Exactly solvable pieces for the spin-1/2 Heisenberg model on an eight-coordinated hexagonal net, J = (1, 1/2)

Spins 1/2 sit on an infinite eight-coordinated hexagonal net. Its 3D cell has three sites (A1 to A3), and A2(1,2,0) is A2 shifted by (1,2,0) cells. Each cell's twelve bonds form two symmetry classes:
class 1, J₁ = 1: A1–A2, A1–A2(1,2,0), A1–A3, A1–A3(2,1,0), A2–A3(0,0,1), A2–A3(1,−1,1) (making separate nets)
class 2, J₂ = 1/2: A1–A2(−1,0,0), A1–A2(2,2,0), A1–A3(0,1,0), A1–A3(2,0,0), A2–A3(1,1,1), A2–A3(0,−2,1) (making separate nets)
H = Σ J Sᵢ·Sⱼ counts each bond once, with ħ = 1. Bound the ground-state energy per site, e.

Decimal bounds are rounded outwards (lower ones down, upper ones up). Gaps and percentages come from the printed numbers.

Let cₖ be the mean of ⟨S·S⟩ over class k. The classes have 2 and 2 bonds per site, so e = 2c₁ + c₂. An operator inequality on a small piece, averaged over its symmetry copies, constrains c₁ and c₂ in any state. Minimizing e under such constraints gives a lower bound. A piece's sites are numbered as listed, and a sum of spins shares its letter with its quantum number.

Single bonds allow −3/4 ≤ c₁, c₂ ≤ 1/4, so e ≥ −9/4, with the optimum c = (−3/4, −3/4).

Stars.
(a) On the four-arm star {A1, A2, A3, A2(1,2,0), A3(2,1,0)}, K = S₂+S₃+S₄+S₅ and T = S₁+K give S₁·K = (1/2)T(T+1) − (1/2)K(K+1) − 3/8, with minimum −3/2 at (K, T) = (2, 3/2) (next −1 at (1, 1/2), then 0 at (0, 1/2)). Its four bonds of class 1 give 4c₁ ≥ −3/2, which the last optimum's −3 violates.
(b) On the eight-arm star {A1, A2, A3, A2(−1,0,0), A3(0,1,0), A3(2,0,0), A2(1,2,0), A3(2,1,0), A2(2,2,0)}, K = S₂+…+S₉ and T = S₁+K give S₁·K = (1/2)T(T+1) − (1/2)K(K+1) − 3/8, with minimum −5/2 at (K, T) = (4, 7/2) (next −2 at (3, 5/2), then −3/2 at (2, 3/2)). Its bonds 1–2, 1–3, 1–7, 1–8 (class 1) and 1–4, 1–5, 1–6, 1–9 (class 2) give 4c₁ + 4c₂ ≥ −5/2, which the last optimum's −6 violates.
By (a) and (b), e = (1/4)(4c₁) + (1/4)(4c₁ + 4c₂) ≥ −3/8 − 5/8 = −1, now at c = (−3/8, −1/4).

Complete multipartite pieces.
(c) On the square {A1, A1(1,0,0), A2, A2(2,2,0)} (opposite corners first), K = S₁+S₂, L = S₃+S₄ and T = K+L give K·L = (1/2)T(T+1) − (1/2)L(L+1) − (1/2)K(K+1), with minimum −2 at (K, L, T) = (1, 1, 0) (next −1 at (1, 1, 1)). Its bonds 1–3, 2–4 (class 1) and 1–4, 2–3 (class 2) give 2c₁ + 2c₂ ≥ −2, which the last optimum's −5/4 satisfies.
They gain nothing, as c = (−3/8, −1/4) still satisfies the one inequality kept for these pieces.

Trial states give upper bounds.
Put A2 and A3 down and A1 up, reversing with each step along the third axis. Then 6 of 6 and 6 of 6 bonds are antiparallel, so c = (−1/4, −1/4) and e ≤ −3/4 = −0.75.
On each antiparallel bond, with i up and j down, now apply exp(−2iθ SˣᵢSʸⱼ), and write s = sin θ, u = cos θ. These gates commute, and a partner of spin S shortens a site's mean spin by u^(2S). Summing 2S over a site's partners gives m = 8. With g = uᵐ⁻¹, a gated bond's ⟨S·S⟩ is multiplied by gᵢgⱼ + s(gᵢ + gⱼ):
  c₁ = −(1/4)u¹⁴ − (1/2)su⁷
  c₂ = −(1/4)u¹⁴ − (1/2)su⁷
At s = 0.13, c ≈ (−0.2831, −0.2831) and e ≤ −0.8493.

Each row keeps the pieces above it, except in the last column. Gaps run from the exact fractions above to the −0.8493 of the gated state, relative to its magnitude.
pieces added | inequalities kept for these pieces (the strongest for each left side) | e ≥ | gap | e ≥ from these and single bonds
single bonds | 4 | −2.2500 | 165% | −2.2500
stars | 7 | −1.0000 | 18% | −1.0000
complete multipartite pieces | 1 | −1.0000 | 18% | −1.7500
The last column also rests on:
  for complete multipartite pieces, e = c₁ + (1/2)(2c₁ + 2c₂) ≥ −3/4 − 1 = −7/4
Of the inequalities kept in all rows together, five aren't printed above, as no bound in the table needs them.

So −1.0000 ≤ e ≤ −0.8493. The gated state leaves slack 0.3676 in (a) and 0.2352 in (b). Multiplied by 1/4 and 1/4, that is 61% and 39% of the gap of 0.1507. With e ≤ −0.8493, the inequalities above force −0.375 ≤ c₁ ≤ −0.224; −0.401 ≤ c₂ ≤ −0.099.

Varying J₂ alone also uses:
  4c₂ ≥ −3/2, from equal weights on the four-arm star {A1, A2(−1,0,0), A3(0,1,0), A3(2,0,0), A2(2,2,0)}
The bound is then a broken line:
J₂ | optimal c | e ≥
0 to 1 | (−3/8, −1/4) | −3/4 − (1/2)J₂
1 to 2 | (−1/4, −3/8) | −1/2 − (3/4)J₂